A lower bound from an effective Hamiltonian: 5 electrons in 5 orbitals of the cyclohexadienyl radical with its C5–H11 bond stretched to 2.55 Å

The cyclohexadienyl radical (C₆H₇, SMILES C1=C[CH]C=CC1, with its heavy atoms numbered from the left), with its C5–H11 bond stretched from 1.08 to 2.55 Å. Bond lengths in Å: C4–C5 1.36. We keep 5 electrons in 5 localized ROHF/6-31G orbitals of the doublet, and freeze the other 38. Filled in the mean field: 1 = σ(C5–H11), 2 = π(C4–C5). Half filled: 3 = p(C1) − p(C3) + p(C5). Empty: 4 = π*(C4–C5), 5 = σ*(C5–H11).
H = Σ h_pq E_pq + ½ Σ (pq|rs) (E_pq E_rs − δ_qr E_ps), where E_pq = a†_p↑ a_q↑ + a†_p↓ a_q↓. It is defined by these rounded integrals, in millihartree, with h_pq = h_qp and (pq|rs) = (qp|rs) = (rs|pq). Any others are small, and are set to zero.
h11 = −1397, h22 = −1593, h33 = −1155, h44 = −1239, h55 = −1369, h15 = −218, h23 = −101, h24 = 20, h34 = 136
(11|11) = 412, (11|22) = 244, (11|33) = 179, (11|44) = 254, (11|55) = 419, (22|22) = 419, (22|33) = 292, (22|44) = 433, (22|55) = 300, (33|33) = 341, (33|44) = 302, (33|55) = 213, (44|44) = 468, (44|55) = 318, (55|55) = 474
(12|12) = 6, (13|13) = 4, (14|14) = 8, (15|15) = 169, (23|23) = 57, (24|24) = 112, (25|25) = 8, (34|34) = 58, (35|35) = 5, (45|45) = 11
(11|15) = −23, (11|23) = 52, (11|24) = −37, (11|34) = −51, (22|15) = 95, (22|23) = 35, (22|24) = 37, (22|34) = −33, (33|15) = 59, (33|23) = −33, (33|24) = −16, (33|34) = 34, (44|15) = 105, (44|23) = 36, (44|24) = 41, (44|34) = −36, (55|15) = 35, (55|23) = 70, (55|24) = −55, (55|34) = −71
(12|13) = 4, (12|14) = −6, (12|25) = 7, (12|35) = 5, (12|45) = −7, (13|14) = −5, (13|25) = 5, (13|35) = 4, (13|45) = −6, (14|25) = −7, (14|35) = −5, (14|45) = 9, (15|23) = 32, (15|24) = −31, (15|34) = −33, (23|24) = −28, (23|34) = −54, (24|34) = 28, (25|35) = 6, (25|45) = −9, (35|45) = −7

The aim is a lower bound on the lowest doublet level of one symmetry from a small matrix. The search is for the few configurations that have to be treated exactly. The exact low levels and their states were computed first, by diagonalization. No proof relies on them, but they were used to pose the problem, and help to choose the symmetry, where to start, which bounds to try or keep and when to stop. A ket such as |u2d0u⟩ is the normalized, spin-adapted configuration with those occupations n1, n2, …, where u and d are single electrons that raise and lower the running spin by ½ (Condon–Shortley phases, creators in orbital order). Numbers are shown rounded, so 0.00 need not be exactly zero, and bounds are rounded outwards. Any number whose inputs aren't all shown comes from unrounded values, and a list of the lowest or largest may stop within a tie.

Setting up
Every term of H conserves the parity of n1 + n5. E₁ ≤ E₂ ≤ … are the levels of H on the 39 doublet configurations of 5 electrons with n1 + n5 even.
Measure energies from ⟨22u00|H|22u00⟩ = 2h11 + 2h22 + h33 + (11|11) + (22|22) + 4(11|22) + 2(11|33) + 2(22|33) − 2(12|12) − (13|13) − (23|23) = −2·1397 − 2·1593 − 1155 + 412 + 419 + 4·244 + 2·179 + 2·292 − 2·6 − 4 − 57 = −4459. The mean field of |22u00⟩, F_pq = h_pq + Σ_r n_r [(pq|rr) − ½(pr|rq)], has F11 = −326, F22 = −428.5, F33 = −103.5, F44 = 288, F55 = 102.5, F23 = 17.5 and F34 = 18, with the rest at most 1 in size.
The lowest diagonal energies:
  |22u00⟩ at 0
  ⟨u2d0u|H|u2d0u⟩ = F55 − F11 − (11|55) + 1.5(13|13) + ½(15|15) = 102.5 + 326 − 419 + 1.5·4 + ½·169 = 100 (σ → σ*)
  ⟨2u200|H|2u200⟩ = F33 − F22 + ½(33|33) − (22|33) + ½(23|23) = −103.5 + 428.5 + ½·341 − 292 + ½·57 = 232
  |u2u0d⟩ at 266, |220u0⟩ at 289

Round 1
Gershgorin's theorem, with positive weights w, comes from a square (w_g c_f ± w_f c_g)² in the amplitudes of each two coupled configurations. Outside a chosen model space, it puts H above the diagonal matrix G_f = H_ff − R_f/w_f, with R_f = Σ |H_fg| w_g over the others outside. If the model space has m configurations, then by min-max level m + 1 is at least the lowest row G_f.
Take |22u00⟩ as the model space. To reach a target t, start at w = 1 and keep raising each weight to the first whole number above R_f/(H_ff − t).
Take the target t = 0.2 H_ff − 370, the best for the fold below of ten that were tried, each raised by bisection as far as limited weights allow. 15 rows fall short, the worst needing 669/450 = 1.5 for |u2d0u⟩, 772/556 = 1.4 for |2u200⟩ and 842/583 = 1.4 for |u2u0d⟩. The weights settle at 20 for |u2d0u⟩ and |u2u0d⟩; 18 for |2u200⟩, |220u0⟩ and |uudud⟩; 16 for |2udu0⟩ and |uduud⟩; 2 to 15 for 31 more. For example:
  |u2u0d⟩: 266 − (142·20 to |u2d0u⟩ + 112·9 to |u0u2d⟩ + 7656 to 24 others)/20 = −309
Let i and j run over a model space, and on the span of the other configurations let H be at least a diagonal matrix with entries b_f > e. Completing the square in their amplitudes folds them into the effective Hamiltonian M_ij = H_ij − Σ_f H_if H_fj/(b_f − e) (Löwdin's partitioning). As H − e has no more negative eigenvalues than M − e, and M falls as e rises, level k is at least the lesser of e and M's k-th eigenvalue.
Fold into |22u00⟩, with b_f = 0.2 H_ff − 370 and e = −405. This e is a round value near the best one, which was found numerically. The largest terms:
  |2udu0⟩: coupling −57; H_ff = 425, b_f − e = 120
  |20u20⟩: coupling 112; H_ff = 812, b_f − e = 197
  |u20ud⟩: coupling 40; H_ff = 588, b_f − e = 153
  |02u02⟩: coupling 169; H_ff = 405, b_f − e = 116
Then:
  M11 = 0 − 169²/116 − 112²/197 − 57²/120 − … = −406.2
So E₁ ≥ −406.2.
A configuration with the coupling v to M's eigenvector costs the bound v²/(b_f − e), against a second-order estimate of v²/(H_ff − e). Moving it into the model space should save about the difference, but moving in a low configuration may instead raise every b_f.
Candidates:
  |20u20⟩: H_ff = 812, v = 112, cost 64, estimate 10
  |u2u0d⟩: H_ff = 266, v = −1.2, cost 0.017, estimate 0.002
  |u2d0u⟩: H_ff = 100, v = 4.95, cost 0.45, estimate 0.0485
  |02u02⟩: H_ff = 405, v = 169, cost 246, estimate 35
Moving in each one, with a new scan of the targets for each:
  |20u20⟩, with t = −330: E₁ ≥ −365
  |u2u0d⟩, with t = −270: E₁ ≥ −351
  |u2d0u⟩, with t = −280: E₁ ≥ −371
  |02u02⟩, with t = −300: E₁ ≥ −317

Round 2
Take |22u00⟩ and |02u02⟩ as the model space.
Take the target t = −300. 10 rows fall short, the worst needing 624/400 = 1.6 for |u2d0u⟩, 772/532 = 1.5 for |2u200⟩ and 775/566 = 1.4 for |u2u0d⟩. The weights settle at 8 for |u2d0u⟩; 7 for |2u200⟩, |u2u0d⟩ and |220u0⟩; 6 for |2udu0⟩ and |uudud⟩; 2 to 5 for 25 more; 1 elsewhere. For example:
  |u2d0u⟩: 100 − (142·7 to |u2u0d⟩ + 112·3 to |u0d2u⟩ + 1665 to 22 others)/8 = −274
Fold into |22u00⟩ and |02u02⟩, with b_f = G_f and e = −317. The largest terms:
  |u2u0d⟩: couplings −1.2, −67; H_ff = 266, b_f − e = 35
  |uuudd⟩: couplings −34, −44; H_ff = 702, b_f − e = 42
  |uduud⟩: couplings 33, 15; H_ff = 437, b_f − e = 22
  |0uud2⟩: couplings 0, 73; H_ff = 901, b_f − e = 66
  |00u22⟩: couplings 0, 112; H_ff = 1247, b_f − e = 187
Then:
  M11 = 0 − 33²/22 − 33²/27 − 112²/314 − … = −298.4
  M22 = 405 − 67²/35 − 73²/66 − 112²/187 − … = −81.2
  M12 = 169 − 34·44/42 − 40·33/61 − 33·15/22 + … = 53.6
M's lower triangle:
  |22u00⟩: −298.43
  |02u02⟩: 53.65, −81.2
Its eigenvalues are −311.0 and −68.7. So E₁ ≥ −317.
The eigenvector for E₁ is (0.97, −0.23). Candidates:
  |2uud0⟩: H_ff = 481, v = 32, cost 39, estimate 1.3
  |2u020⟩: H_ff = 710, v = −27.27, cost 33, estimate 0.72
  |u2u0d⟩: H_ff = 266, v = 14, cost 5.7, estimate 0.34
  |u2d0u⟩: H_ff = 100, v = 15, cost 5.3, estimate 0.54
  |uduud⟩: H_ff = 437, v = 29, cost 37, estimate 1.1
Moving in each pair, with a new scan of the targets for each:
  |2uud0⟩ and |2u020⟩, with t = 0.2 H_ff − 310: E₁ ≥ −309
  |2uud0⟩ and |u2u0d⟩, with t = −220: E₁ ≥ −278
  |2uud0⟩ and |u2d0u⟩, with t = −230: E₁ ≥ −317
  |2uud0⟩ and |uduud⟩, with t = −260: E₁ ≥ −289
  |2u020⟩ and |u2u0d⟩, with t = −230: E₁ ≥ −286
  |2u020⟩ and |u2d0u⟩, with t = −240: E₁ ≥ −311
  |2u020⟩ and |uduud⟩, with t = 0.2 H_ff − 300: E₁ ≥ −291
  |u2u0d⟩ and |u2d0u⟩, with t = 0.2 H_ff − 280: E₁ ≥ −266
  |u2u0d⟩ and |uduud⟩, with t = −230: E₁ ≥ −299
  |u2d0u⟩ and |uduud⟩, with t = −230: E₁ ≥ −296

Round 3
Take |22u00⟩, |02u02⟩, |u2u0d⟩ and |u2d0u⟩ as the model space.
Take the target t = 0.2 H_ff − 280. 13 rows fall short, the worst needing 713/466 = 1.5 for |2u200⟩, 726/511 = 1.4 for |220u0⟩ and 1094/757 = 1.4 for |uudud⟩. The weights settle at 36 for |2u200⟩ and |220u0⟩; 35 for |uudud⟩; 32 for |uduud⟩; 31 for |2udu0⟩; 29 for |u20ud⟩; 27 for |u20du⟩; 3 to 26 for 28 more. For example:
  |220u0⟩: 289 − (169·25 to |020u2⟩ + 79·31 to |2udu0⟩ + 11518 to 17 others)/36 = −216
Fold into |22u00⟩, |02u02⟩, |u2u0d⟩ and |u2d0u⟩, with b_f = 0.2 H_ff − 280 and e = −266. The largest terms:
  |2u200⟩: couplings −1, 0, 33, 26; H_ff = 232, b_f − e = 32
  |2udu0⟩: couplings −57, 0, −27, −8.5; H_ff = 425, b_f − e = 71
  |20u20⟩: couplings 112, 0, 0, 0; H_ff = 812, b_f − e = 148
  |u0u2d⟩: couplings 0, 0, 112, 0; H_ff = 1093, b_f − e = 205
  |u0d2u⟩: couplings 0, 0, 0, 112; H_ff = 927, b_f − e = 171
  |00u22⟩: couplings 0, 112, 0, 0; H_ff = 1247, b_f − e = 235
Then:
  M11 = 0 − 112²/148 − 57²/71 − 40²/104 − … = −238.8
  M22 = 405 − 112²/235 − 73²/166 − 39²/82 − … = 207.8
  M33 = 266 − 112²/205 − 40²/44 − 33²/32 − … = 10.5
  M44 = 100 − 112²/171 − 63²/93 − 26²/32 − … = −90.3
  M34 = 142.0 − 33·26/32 − 40·15/44 − 39.5·27/82 + … = 57.9
M's lower triangle:
  |22u00⟩: −238.75
  |02u02⟩: 97.1, 207.8
  |u2u0d⟩: 14.0, −8.4, 10.53
  |u2d0u⟩: 33.6, −9.5, 57.95, −90.26
Its eigenvalues are −265.9, −112.4, 39.5 and 228.2. So E₁ ≥ −266.
The eigenvector for E₁ is (0.96, −0.20, −0.01, −0.19). Candidates:
  |220u0⟩: H_ff = 289, v = −2.5, cost 0.14, estimate 0.011
  |2u200⟩: H_ff = 232, v = −6.42, cost 1.3, estimate 0.083
  |2uud0⟩: H_ff = 481, v = 37.5, cost 17, estimate 1.9
  |2udu0⟩: H_ff = 425, v = −53, cost 40, estimate 4.1
  |20u20⟩: H_ff = 812, v = 108, cost 78, estimate 11
Moving in each pair, with a new scan of the targets for each:
  |220u0⟩ and |2u200⟩, with t = −140: E₁ ≥ −219
  |220u0⟩ and |2uud0⟩, with t = −170: E₁ ≥ −215
  |220u0⟩ and |2udu0⟩, with t = −140: E₁ ≥ −219
  |220u0⟩ and |20u20⟩, with t = −170: E₁ ≥ −220
  |2u200⟩ and |2uud0⟩, with t = −170: E₁ ≥ −225
  |2u200⟩ and |2udu0⟩, with t = −140: E₁ ≥ −217
  |2u200⟩ and |20u20⟩, with t = −180: E₁ ≥ −221
  |2uud0⟩ and |2udu0⟩, with t = −170: E₁ ≥ −230
  |2uud0⟩ and |20u20⟩, with t = −190: E₁ ≥ −234
  |2udu0⟩ and |20u20⟩, with t = −180: E₁ ≥ −219

Round 4
Take |22u00⟩, |02u02⟩, |u2u0d⟩, |u2d0u⟩, |220u0⟩ and |2uud0⟩ as the model space.
Take the target t = −170. 10 rows fall short, the worst needing 610/402 = 1.5 for |2u200⟩, 775/607 = 1.3 for |uduud⟩ and 1049/766 = 1.4 for |uudud⟩. The weights settle at 8 for |2u200⟩; 7 for |uduud⟩ and |uudud⟩; 2 to 6 for 25 more; 1 elsewhere. For example:
  |2u200⟩: 232 − (169·5 to |0u202⟩ + 68·6 to |2udu0⟩ + 1712 to 16 others)/8 = −139
Fold into |22u00⟩, |02u02⟩, |u2u0d⟩, |u2d0u⟩, |220u0⟩ and |2uud0⟩, with b_f = G_f and e = −215. The largest terms:
  |2u200⟩: couplings −1, 0, 33, 26, 54, 49; H_ff = 232, b_f − e = 76
  |2udu0⟩: couplings −57, 0, −27, −8.5, 79, 47; H_ff = 425, b_f − e = 106
  |20u20⟩: couplings 112, 0, 0, 0, 28, −38; H_ff = 812, b_f − e = 207
  |uuudd⟩: couplings −34, −44, 48, 0, 0, −10; H_ff = 702, b_f − e = 60
  |uudud⟩: couplings −12, −15.5, −43, −9.5, −40.5, 4.9; H_ff = 596, b_f − e = 66
  |020u2⟩: couplings 0, −37, 34, 27, 169, 0; H_ff = 752, b_f − e = 138
  |0uud2⟩: couplings 0, 73, −43, −21, 0, 169; H_ff = 901, b_f − e = 262
Then:
  M11 = 0 − 112²/207 − 57²/106 − 34²/60 − … = −175.6
  M22 = 405 − 44²/60 − 112²/493 − 73²/262 − … = 241.0
  M33 = 266 − 112²/300 − 48²/60 − 43²/66 − … = 76.2
  M44 = 100 − 112²/343 − 63²/134 − 28²/65 − … = −16.6
  M35 = 40.4 − 34·169/138 − 43·40.5/66 − 33·54/76 + … = −51.5
M's lower triangle:
  |22u00⟩: −175.57
  |02u02⟩: 96.65, 241.0
  |u2u0d⟩: 11.9, −11.7, 76.24
  |u2d0u⟩: 16.0, −24.6, 101.25, −16.6
  |220u0⟩: 14.38, 42.3, −51.54, −52.6, −123.9
  |2uud0⟩: 41.17, −77.8, 23.6, −5.05, −89.5, 239.4
Its lowest eigenvalues are −214.8, −154.7, −78.5, 146.8 and 193.4. So E₁ ≥ −215.

A trial state for E₁
Let ψ be the normalized lowest state in a trial space of selected configurations, with the mean μ (an upper bound), the residual r = (H − μ)ψ and the variance σ² = |r|². Select |22u00⟩, |02u02⟩, |u2u0d⟩, |u2d0u⟩, |220u0⟩ and |2uud0⟩. Then μ = −66.0 and σ² = 21800. Here ψ = 0.93|22u00⟩ − 0.35|02u02⟩ − 0.11|u2d0u⟩ − 0.06|2uud0⟩ − 0.03|u2u0d⟩ + ….

Result
So E₁ lies in [−215, −66], a window of 149. Diagonalization gives E₁ = −99.3 and E₂ = −12 (computed).

A second case: the π electrons of the cyclohexadienyl radical with its C5–H11 bond stretched to 2.55 Å

The cyclohexadienyl radical (C₆H₇, SMILES C1=C[CH]C=CC1, with its heavy atoms numbered from the left), with its C5–H11 bond stretched from 1.08 to 2.55 Å. Bond lengths in Å: C1–C2, C4–C5 1.36. We keep 5 electrons in 5 localized ROHF/6-31G orbitals of the doublet, and freeze the other 38. Filled in the mean field: 1 = π(C4–C5), 2 = π(C1–C2). Half filled: 3 = p(C1) − p(C3) + p(C5). Empty: 4 = π*(C4–C5), 5 = π*(C1–C2).
Now H has these integrals:
h11 = −1532, h22 = −1520, h33 = −1326, h44 = −1163, h55 = −1149, h12 = −60, h13 = 52, h14 = −41, h15 = −14, h23 = 57, h24 = 13, h25 = 43, h34 = −15, h35 = 19, h45 = −54
(11|11) = 419, (11|22) = 215, (11|33) = 292, (11|44) = 433, (11|55) = 215, (22|22) = 414, (22|33) = 291, (22|44) = 217, (22|55) = 430, (33|33) = 341, (33|44) = 302, (33|55) = 300, (44|44) = 468, (44|55) = 219, (55|55) = 469
(12|12) = 8, (13|13) = 57, (14|14) = 112, (15|15) = 8, (23|23) = 57, (24|24) = 9, (25|25) = 110, (34|34) = 58, (35|35) = 56, (45|45) = 8
(11|13) = 35, (11|14) = 37, (11|23) = −36, (11|24) = 3, (11|25) = 8, (11|34) = −33, (11|35) = −34, (22|13) = −36, (22|14) = −8, (22|23) = 33, (22|25) = −39, (22|34) = 35, (22|35) = 29, (33|12) = 15, (33|13) = −33, (33|14) = −16, (33|15) = 15, (33|23) = −35, (33|24) = −16, (33|25) = 15, (33|34) = 34, (33|35) = −34, (33|45) = −17, (44|13) = 36, (44|14) = 41, (44|23) = −41, (44|25) = 8, (44|34) = −36, (44|35) = −39, (55|13) = −39, (55|14) = −8, (55|23) = 38, (55|25) = −41, (55|34) = 39, (55|35) = 35
(12|13) = −17, (12|14) = 8, (12|15) = 8, (12|23) = −17, (12|24) = −8, (12|25) = −8, (12|34) = 17, (12|35) = −16, (12|45) = −7, (13|14) = −28, (13|15) = −16, (13|23) = 14, (13|24) = 17, (13|25) = 3, (13|34) = −54, (13|35) = 15, (13|45) = 16, (14|15) = 8, (14|24) = −8, (14|25) = −3, (14|34) = 28, (14|35) = −4, (14|45) = −6, (15|23) = −17, (15|24) = −8, (15|25) = −8, (15|34) = 16, (15|35) = −18, (15|45) = −8, (23|24) = 17, (23|25) = 25, (23|34) = −16, (23|35) = 53, (23|45) = 16, (24|25) = 8, (24|34) = −19, (24|35) = 16, (24|45) = 8, (25|34) = −4, (25|35) = 29, (25|45) = 7, (34|35) = −17, (34|45) = −17, (35|45) = 17

The aim is a lower bound on the lowest doublet level from a small matrix. The search is for the few configurations that have to be treated exactly. Again the exact levels and states were used to pose the problem, and help to choose where to start, which bounds to try or keep and when to stop.

Setting up
E₁ ≤ E₂ ≤ … are the levels of H on the 75 doublet configurations of 5 electrons.
Measure energies from ⟨22u00|H|22u00⟩ = 2h11 + 2h22 + h33 + (11|11) + (22|22) + 4(11|22) + 2(11|33) + 2(22|33) − 2(12|12) − (13|13) − (23|23) = −2·1532 − 2·1520 − 1326 + 419 + 414 + 4·215 + 2·292 + 2·291 − 2·8 − 57 − 57 = −4701. The mean field of |22u00⟩ has F11 = −427.5, F22 = −421.5, F33 = −103.5, F44 = 289, F55 = 295, F12 = −52, F13 = 15.5, F23 = 17.5, F34 = 17, F35 = −17 and F45 = −78.5, with the rest at most 3 in size.
The lowest diagonal energies:
  |22u00⟩ at 0
  ⟨2u200|H|2u200⟩ = F33 − F22 + ½(33|33) − (22|33) + ½(23|23) = −103.5 + 421.5 + ½·341 − 291 + ½·57 = 226
  ⟨u2200|H|u2200⟩ = F33 − F11 + ½(33|33) − (11|33) + ½(13|13) = −103.5 + 427.5 + ½·341 − 292 + ½·57 = 231
  |220u0⟩ at 290

Round 1
Take |22u00⟩ as the model space.
Take the target t = −440, the best for the fold below of ten that were tried, each raised by bisection as far as limited weights allow. 21 rows fall short, the worst needing 955/666 = 1.4 for |2u200⟩, 962/671 = 1.4 for |u2200⟩ and 1235/865 = 1.4 for |u2du0⟩. The weights settle at 8 for |2u200⟩, |u2200⟩, |220u0⟩, |u2du0⟩ and |2ud0u⟩; 2 to 7 for 69 more. For example:
  |220u0⟩: 290 − (76.4·8 to |u2du0⟩ + 70·7 to |2200u⟩ + 4258 to 39 others)/8 = −380
Fold into |22u00⟩, with b_f = G_f and e = −445. This e is a round value near the best one, which was found numerically. The largest terms:
  |2ud0u⟩: coupling 56; H_ff = 427, b_f − e = 92
  |20u02⟩: coupling 110; H_ff = 816, b_f − e = 138
  |u2du0⟩: coupling −57; H_ff = 425, b_f − e = 28
  |02u20⟩: coupling 112; H_ff = 812, b_f − e = 175
Then:
  M11 = 0 − 57²/28 − 110²/138 − 112²/175 − … = −454.4
So E₁ ≥ −454.4.
Candidates:
  |2u200⟩: H_ff = 226, v = 0, cost 0, estimate 0
  |20u02⟩: H_ff = 816, v = 110, cost 87, estimate 9.6
  |u2200⟩: H_ff = 231, v = 1, cost 0.059, estimate 0.001
  |u2du0⟩: H_ff = 425, v = −57, cost 114, estimate 3.7
Moving in each one, with a new scan of the targets for each:
  |2u200⟩, with t = −410: E₁ ≥ −415
  |20u02⟩, with t = −420: E₁ ≥ −441
  |u2200⟩, with t = −400: E₁ ≥ −432
  |u2du0⟩, with t = −410: E₁ ≥ −432

Round 2
Take |22u00⟩ and |2u200⟩ as the model space.
Take the target t = −410. 20 rows fall short, the worst needing 918/641 = 1.4 for |u2200⟩, 1223/835 = 1.5 for |u2du0⟩ and 1561/1140.5 = 1.4 for |uduud⟩. The weights settle at 8 for |u2200⟩ and |u2du0⟩; 7 for |220u0⟩, |2200u⟩, |2ud0u⟩, |ud2u0⟩ and |uduud⟩; 2 to 6 for 66 more. For example:
  |u2200⟩: 231 − (67.2·8 to |u2du0⟩ + 110·4 to |u0202⟩ + 3699 to 39 others)/8 = −354
Fold into |22u00⟩ and |2u200⟩, with b_f = G_f and e = −415. The largest terms:
  |2ud0u⟩: couplings 56, 62; H_ff = 427, b_f − e = 74
  |2u0du⟩: couplings 25, 12; H_ff = 638, b_f − e = 9.8
  |u2du0⟩: couplings −57, 12; H_ff = 425, b_f − e = 56
  |uud20⟩: couplings 0, 34; H_ff = 1037, b_f − e = 18
  |02u20⟩: couplings 112, 0; H_ff = 812, b_f − e = 182
Then:
  M11 = 0 − 112²/182 − 25²/9.8 − 57²/56 − … = −402.3
  M22 = 226 − 34²/18 − 112²/215 − 62²/74 − … = −254.3
  M12 = 0 − 56·62/74 − 25·12/9.8 + 29·56/126 + … = −34.7
M's lower triangle:
  |22u00⟩: −402.34
  |2u200⟩: −34.66, −254.3
Its eigenvalues are −410.05 and −246.6. So E₁ ≥ −415.
The eigenvector for E₁ is (0.98, 0.22). Candidates:
  |2ud0u⟩: H_ff = 427, v = 68, cost 63, estimate 5.5
  |2u0du⟩: H_ff = 638, v = 27.5, cost 77, estimate 0.72
  |u2200⟩: H_ff = 231, v = 10.5, cost 1.8, estimate 0.17
  |u2du0⟩: H_ff = 425, v = −53, cost 49, estimate 3.3
  |02u20⟩: H_ff = 812, v = 109, cost 66, estimate 9.7
Moving in each pair, with a new scan of the targets for each:
  |2ud0u⟩ and |2u0du⟩, with t = 0.2 H_ff − 430: E₁ ≥ −405
  |2ud0u⟩ and |u2200⟩, with t = −350: E₁ ≥ −378
  |2ud0u⟩ and |u2du0⟩, with t = −340: E₁ ≥ −383
  |2ud0u⟩ and |02u20⟩, with t = −370: E₁ ≥ −408
  |2u0du⟩ and |u2200⟩, with t = −350: E₁ ≥ −373
  |2u0du⟩ and |u2du0⟩, with t = −340: E₁ ≥ −360
  |2u0du⟩ and |02u20⟩, with t = −380: E₁ ≥ −392
  |u2200⟩ and |u2du0⟩, with t = −340: E₁ ≥ −390
  |u2200⟩ and |02u20⟩, with t = −370: E₁ ≥ −394
  |u2du0⟩ and |02u20⟩, with t = −360: E₁ ≥ −384

Round 3
Take |22u00⟩, |2u200⟩, |2u0du⟩ and |u2du0⟩ as the model space.
Take the target t = −340. 19 rows fall short, the worst needing 851/571 = 1.5 for |u2200⟩, 1081/767 = 1.4 for |2ud0u⟩ and 1505/1070.5 = 1.4 for |uduud⟩. The weights settle at 8 for |u2200⟩; 7 for |220u0⟩, |2200u⟩, |2ud0u⟩, |ud2u0⟩, |u20ud⟩ and |uduud⟩; 2 to 6 for 64 more. For example:
  |u2200⟩: 231 − (110·4 to |u0202⟩ + 54·7 to |220u0⟩ + 3486 to 38 others)/8 = −307
Fold into |22u00⟩, |2u200⟩, |2u0du⟩ and |u2du0⟩, with b_f = G_f and e = −360. The largest terms:
  |220u0⟩: couplings 0, 16, −2.8, 76; H_ff = 290, b_f − e = 35
  |2ud0u⟩: couplings 56, 62, 29.5, 5.5; H_ff = 427, b_f − e = 39
  |2u0ud⟩: couplings 4.9, −21, 88, −19; H_ff = 738, b_f − e = 80
  |u2200⟩: couplings 1, 44, 0, −67; H_ff = 231, b_f − e = 53
  |ud20u⟩: couplings −9.9, −12, 54, −18; H_ff = 594, b_f − e = 28
  |ududu⟩: couplings −5.5, −18, −84, 20; H_ff = 782.5, b_f − e = 62
Then:
  M11 = 0 − 56²/39 − 112²/214 − 110²/211 − … = −311.1
  M22 = 226 − 62²/39 − 112²/170 − 53²/69 − … = −225.5
  M33 = 638 − 84²/62 − 54²/28 − 88²/80 − … = 20.0
  M44 = 425 − 76²/35 − 69²/51 − 67²/53 − … = −231.7
  M34 = −11 + 54·18/28 − 36·21/24 + 84·20/62 + … = 105.4
M's lower triangle:
  |22u00⟩: −311.1
  |2u200⟩: −62.58, −225.5
  |2u0du⟩: −43.3, −53.3, 20.0
  |u2du0⟩: −53.0, 42.98, 105.4, −231.74
Its eigenvalues are −355.7, −309.5, −152.85 and 69.7. So E₁ ≥ −360.

A trial state for E₁
Select |22u00⟩, |2u200⟩, |2u0du⟩ and |u2du0⟩. Then μ = −8.28 and σ² = 38400. Here ψ = 0.99|22u00⟩ + 0.13|u2du0⟩ − 0.04|2u0du⟩ + ….

Result
So E₁ lies in [−360, −8.2], a window of 351.8. Diagonalization gives E₁ = −67.3 and E₂ = 50 (computed).